Weighted cluster bounds for the Hubbard model on the tetragonal lattice at n = 1/2

Spin-½ electrons move on an infinite three-dimensional lattice. The bond vectors, in the lattice basis, are of two types:
  α (in the layers): (1,0,0), (0,1,0), with t = 1
  β (between layers): (0,0,1), with t = 0.3
Each site has six bonds.

  H = −Σ_bonds t T_ij + Σ_sites U d_i,

with T_ij = Σ_σ (c†_iσ c_jσ + h.c.), n_i = n_i↑ + n_i↓ and d_i = n_i↑ n_i↓. Here U = 4. There are n = 1/2 electrons per site, and e is the ground-state energy per site. How well do clusters of 2 to 8 sites, and stars, bound e from below?

Bounds are rounded outwards (lower ones down, upper ones up), and levels are rounded down unless marked “about”. Unless stated otherwise, gaps and percentages come from the printed numbers.

Single bonds. Sharing each site's terms equally among its bonds writes H − μ Σ n_i, with μ = −4.2, as a sum of two-site operators h.
  α, 2 per cell: h = −T_12 + (2/3)(d_1 + d_2) + 0.7(n_1 + n_2). Its covalent and even ionic singlets form [[1.4, −2], [−2, 31/15]]. With N = 0 to 4 electrons the lowest levels are 0, −0.3, 26/15 − (1/3)√37 ≥ −0.2943, 53/30 and 62/15.
  β, 1 per cell: h = −0.3 T_12 + (2/3)(d_1 + d_2) + 0.7(n_1 + n_2). Its covalent and even ionic singlets form [[1.4, −0.6], [−0.6, 31/15]]. The levels are 0, 0.4, 26/15 − (1/15)√106 ≥ 1.0469, 37/15 and 62/15.
A cell has ⟨Σ n_i⟩ = 0.5, so e ≥ 2 × (−0.3) + 0 − 4.2 × 0.5 = −2.7000.

Stars. Give each site its own terms, with μ = −0.5, and half of each of its bonds. Its neighbours then enter through a single orbital 2, with hopping ½√(Σt²).
  Σt² = 4 × 1² + 2 × 0.3², so h = −√1.045 T_12 + 4 d_1 + 0.5 n_1, with lowest levels 0, 0.25 − 0.05√443 ≥ −0.8024, −1.3625, 2.75 − 0.05√2443 ≥ 0.2786 and 5 for N = 0 to 4.
So e ≥ −1.3625 − 0.5 × 0.5 = −1.6125.

Upper bounds come from trial states. Uncorrelated sites, filled at random so as to minimize just the on-site terms, have energy 0. A Hartree–Fock state with no appreciable local spins and about equal densities on all sites gives e ≤ −1.0838. Separate rods holding 5/9 of the bonds, in matrix-product states of bond dimension 50, give e ≤ −1.0110. A gap is the distance from a lower bound to −1.0838, relative to the energy 1.0838 gained over the uncorrelated sites.

Anderson's clusters. Averaging a ground state over the lattice's symmetries keeps its energy and gives equivalent terms equal means. So if a cluster operator h has the same total coefficient, for each type of term, as one cell of H − μ Σ n_i, then e − 0.5μ = ⟨h⟩, which is at least the lowest level λ of h over all sectors of particle number and Sᶻ. Each bound has its own best μ, and a cluster's means refer to a mixture of the lowest states of h with the right density. The table gives the lower bound on e when each total is shared equally, and when the shares are optimized. Sites are named by position, so 100 is the site at (1,0,0).
row | sites | shape | bonds | largest sector | equal weights | optimized | gap | seconds
(a) | 000 001 010 | path | 1α 1β | 9 | −2.7369 | −2.1585 | 99% | <0.1
(b) | 000 001 010 011 | 4-ring | 2α 2β | 36 | −2.1509 | −2.1509 | 98% | <0.1
(c) | 000 001 010 100 | star | 2α 1β | 36 | −2.5804 | −2.1038 | 94% | <0.1
(d) | 000 001 010 100 110 | 4-ring, one dangling site | 4α 1β | 100 | −1.9569 | −1.9097 | 76% | 0.1
(e) | 001 010 011 021 111 | star | 3α 1β | 100 | −2.1561 | −1.8741 | 73% | 0.2
(f) | 000 001 010 011 100 110 | two 4-rings | 5α 2β | 400 | −1.9112 | −1.8529 | 71% | 0.3
(g) | 011 101 110 111 121 211 | star | 4α 1β | 400 | −1.8942 | −1.6294 | 50% | 0.4
(h) | 001 010 011 021 101 111 121 | two 4-rings, one dangling site | 7α 1β | 1225 | −1.6885 | −1.6050 | 48% | 1
(i) | 011 101 110 111 112 121 211 | star | 4α 2β | 1225 | −1.8853 | −1.5912 | 47% | 1
(j) | 000 001 010 011 100 101 110 111 | six 4-rings | 8α 4β | 4900 | −1.8146 | −1.8146 | 67% | 1
(k) | 011 021 101 110 111 112 121 211 | 4-ring, four dangling sites | 6α 2β | 4900 | −1.9081 | −1.5553 | 44% | 6
With equal weights (e), (j) and (k) each lose to some smaller cluster. Optimized, (g) with 6 sites beats every equal-weight row. At equal size, optimized (c) beats (b), (e) beats (d), (g) beats (f), (i) beats (h) and (k) beats (j) despite having fewer bonds.

Number the sites as listed, from 1. Row (a) has bonds α 13, β 12. Its optimized weights, at μ = −3.61, round to
  h = −2 T_13 − 0.3 T_12 + 2.16 d_1 + 0.67 d_2 + 1.17 d_3 + 1.82 n_1 + 0.13 n_2 + 1.66 n_3.
With 0, 1, 2, … electrons the lowest levels are about 0.00, −0.353, −0.354, 0.22, 1.10, 5.72, 11.22. The proved minimum gives e ≥ −0.3538 − 3.61 × 0.5 = −2.1588. A separate certificate, not shown, has less rounded coefficients, and its own minimum over all particle numbers gives −2.1585.

Row (f) has bonds α 13 15 24 36 56, β 12 34. Its optimized weights, at μ = −0.928, round to
  h = −0.498 T_13 − 1.191(T_15 + T_36)/2 − 0.023 T_24 − 0.288 T_56 − 0.3(T_12 + T_34)/2 + 2.4(d_1 + d_3)/2 − 0.003(d_2 + d_4)/2 + 1.603(d_5 + d_6)/2 + 0.574(n_1 + n_3)/2 + 0.047(n_2 + n_4)/2 + 0.307(n_5 + n_6)/2.
The levels are about 0.00, −0.78, −1.390, −1.390, −1.389, −1.386, −1.383, −1.13, −0.74, 0.30, 1.47, 3.53, 5.86. The proved minimum gives e ≥ −1.3899 − 0.928 × 0.5 = −1.8539. A separate certificate with less rounded coefficients gives −1.8529.

Row (g) has bonds α 14 24 45 46, β 34. Its optimized weights, at μ = −0.56, round to
  h = −2(T_14 + T_24 + T_45 + T_46)/4 − 0.3 T_34 + 1.36(d_1 + d_2 + d_5 + d_6)/4 + 2.64 d_4 − 0.16(n_1 + n_2 + n_5 + n_6)/4 + 0.72 n_4.
The levels are about 0.00, −0.77, −1.350, −1.350, −1.350, −1.347, −1.347, −1.27, −0.99, −0.71, −0.43, 1.44, 5.12. The proved minimum gives e ≥ −1.3500 − 0.56 × 0.5 = −1.6300. A separate certificate with less rounded coefficients gives −1.6294.

Row (k) has bonds α 12 15 27 35 57 58, β 45 56. In its certificate, at μ = −0.89, h is the sum over rows of the coefficient times the average of the operators.
operators | equal share | mean at equal shares (uncertified) | optimized coefficient, rounded
T_ij on α bonds, total −2:
  T_12, T_27 | 1/3 | 1.23 | −0.25
  T_15, T_57 | 1/3 | 0.61 | −0.99
  T_35, T_58 | 1/3 | 1.09 | −0.76
d_i, total 4:
  d_1, d_7 | 1/4 | 0.04 | 1.04
  d_2 | 1/8 | 0.13 | 0.13
  d_3, d_8 | 1/4 | 0.02 | 0.56
  d_4, d_6 | 1/4 | 0.001 | 0
  d_5 | 1/8 | 0.16 | 2.27
n_i, total 0.89:
  n_1, n_7 | 1/4 | 0.55 | 0.2
  n_2 | 1/8 | 0.84 | 0.11
  n_3, n_8 | 1/4 | 0.46 | −0.07
  n_4, n_6 | 1/4 | 0.14 | 0
  n_5 | 1/8 | 0.87 | 0.65
The terms that leave no choice add −0.3(T_45 + T_56)/2.
The levels are about 0.00, −0.63, −1.086, −1.110, −1.111, −1.112, −1.113, −1.113, −1.113, −1.01, −0.80, −0.58, −0.24, 0.22, 0.80, 2.56, 5.78. The proved minimum gives e ≥ −1.1126 − 0.89 × 0.5 = −1.5576. A separate certificate with less rounded coefficients gives −1.5553. Equal weights let ⟨n_5⟩ exceed ⟨n_4⟩ by 0.73, and the optimum brings both to about 0.50.

Reweighting (k) gains 0.3528, or 43% of its gap at equal weights. By the unrounded bounds of separate runs, reweighting only n_i gives 71% of that gain, only d_i gives 46% and only T_ij gives 28%. Reweighting all but n_i gives 80%, all but d_i gives 86% and all but T_ij gives 81%.

The gap 0.4715 of (k) splits among the terms of H by the difference of their uncertified means:
term | coefficient per site | mean in the bound | in the best trial state | part of the gap
T_ij on α bonds | −2 | 0.792 | 0.645 | 0.294
T_ij on β bonds | −0.3 | 0.328 | 0.149 | 0.054
d_i | 4 | 0.032 | 0.063 | 0.124

Result: −1.5553 ≤ e ≤ −1.0838, a gap of 44%. The lower bound comes from the separate certificate for row (k).